Temple and Schur bounds for Cu₄ as a centred triangle

All 4 sites are Cu²⁺ (s = 1/2). H = Σ J Sᵢ·Sⱼ over 6 bonds (model values, cm⁻¹):
J = 80 on 2–4
J = 60 on 3–4
J = 40 on 2–3
J = −10 on 1–2, 1–3
J = −9 on 1–4
Bound E(S), the lowest energy of total spin S, and find the ground state's spin.

Bounds are rounded outwards (lower ones down, upper ones up), and the squared elements w and the terms of Schur's sum are rounded up. Errors and differences come from the printed numbers.

With S(…) summing spins, H is H₀ = 80 S₂·S₄ + 40 S(2,4)·S₃ − 10 S₁·S(2,3,4) plus V = S₁·S₄ + 20 S₃·S₄. If S(2,4) and S(2,3,4) have spins a and b, H₀ has Kambe's levels ε = 20 a(a+1) + 25 b(b+1) − 5 S(S+1) − 71.25. Piece by piece,
  S₄·S(1,3) ≥ −(1/2)×(1 + 1) = −1
  19 S₃·S₄ ≥ −19×(1/2)×(1/2 + 1) = −14.25
Pairs in several pieces get their full J: 19 + 1 = 20 on 3–4. So V ≥ −1 − 14.25 = −15.25.

By Weyl, a sector's nth level is at least its nth ε − 15.25; ρ is this bound for n = 2. Its first Kambe state has ⟨H⟩ = η ≥ E, where each bond of V adds J × projection factors × the dot product of the groups it joins. V's squared elements w to other states follow from 6j symbols, and only nonzero ones are listed. Temple gives E ≥ η − Σw/(ρ − η) if η < ρ. The Schur complement gives E ≥ L if L < ρ and Σ w/(ε − 15.25 − L) ≤ η − L.

S = 1, 3 multiplets: (a, b) = (0, 1/2) at ε = −62.5, (1, 1/2) at −22.5, (1, 3/2) at 52.5.
  η = −62.5 + 0 + 0 = −62.5, and ρ = −37.75.
  To (1, 1/2) at −22.5: w = (1 + 3×20)²×1/48 < 77.53
  To (1, 3/2) at 52.5: w < 0.1667
  Temple: E ≥ −62.5 − 77.6967/24.75 ≥ −65.64.
  Schur: L = −65.32 works, as 77.53/27.57 + 0.1667/102.57 ≤ 2.813 + 0.002 = 2.815 ≤ 2.82.

S = 0, 2 multiplets: (a, b) = (0, 1/2) at ε = −52.5, (1, 1/2) at −12.5.
  η = −52.5 + 0 + 0 = −52.5, and ρ = −27.75.
  To (1, 1/2) at −12.5: w = (1 − 20)²×3/16 < 67.69
  Temple: E ≥ −52.5 − 67.69/24.75 ≥ −55.24.
  Schur: L = −54.99 works, as 67.69/27.24 ≤ 2.485 ≤ 2.49.

Diagonalization certifies −64.88342 ≤ E(1) ≤ −64.88341. Errors from that upper end, relative to η − E ≈ −62.5 + 64.88341 = 2.38341, with Schur and Ritz keeping the lowest Kambe states exactly:
  Weyl: ≥ −77.75 (540%)
  Temple: ≥ −65.64 (32%)
  1 state: ≥ −65.32 (18%), ≤ −62.5 (100%)
  2 states: ≥ −64.88375 (0.014%), ≤ −64.8817 (0.072%)
Second-order perturbation theory, −62.5 − 77.53/40 − 0.1667/115 ≈ −64.44, is too high by 19% of η − E.

For other spins Weyl gives E(2) ≥ 17.25 from (1, 3/2). So S = 1 is lowest, by between −54.99 + 64.88341 = 9.89341 and −52.5 + 64.88342 = 12.38342 cm⁻¹.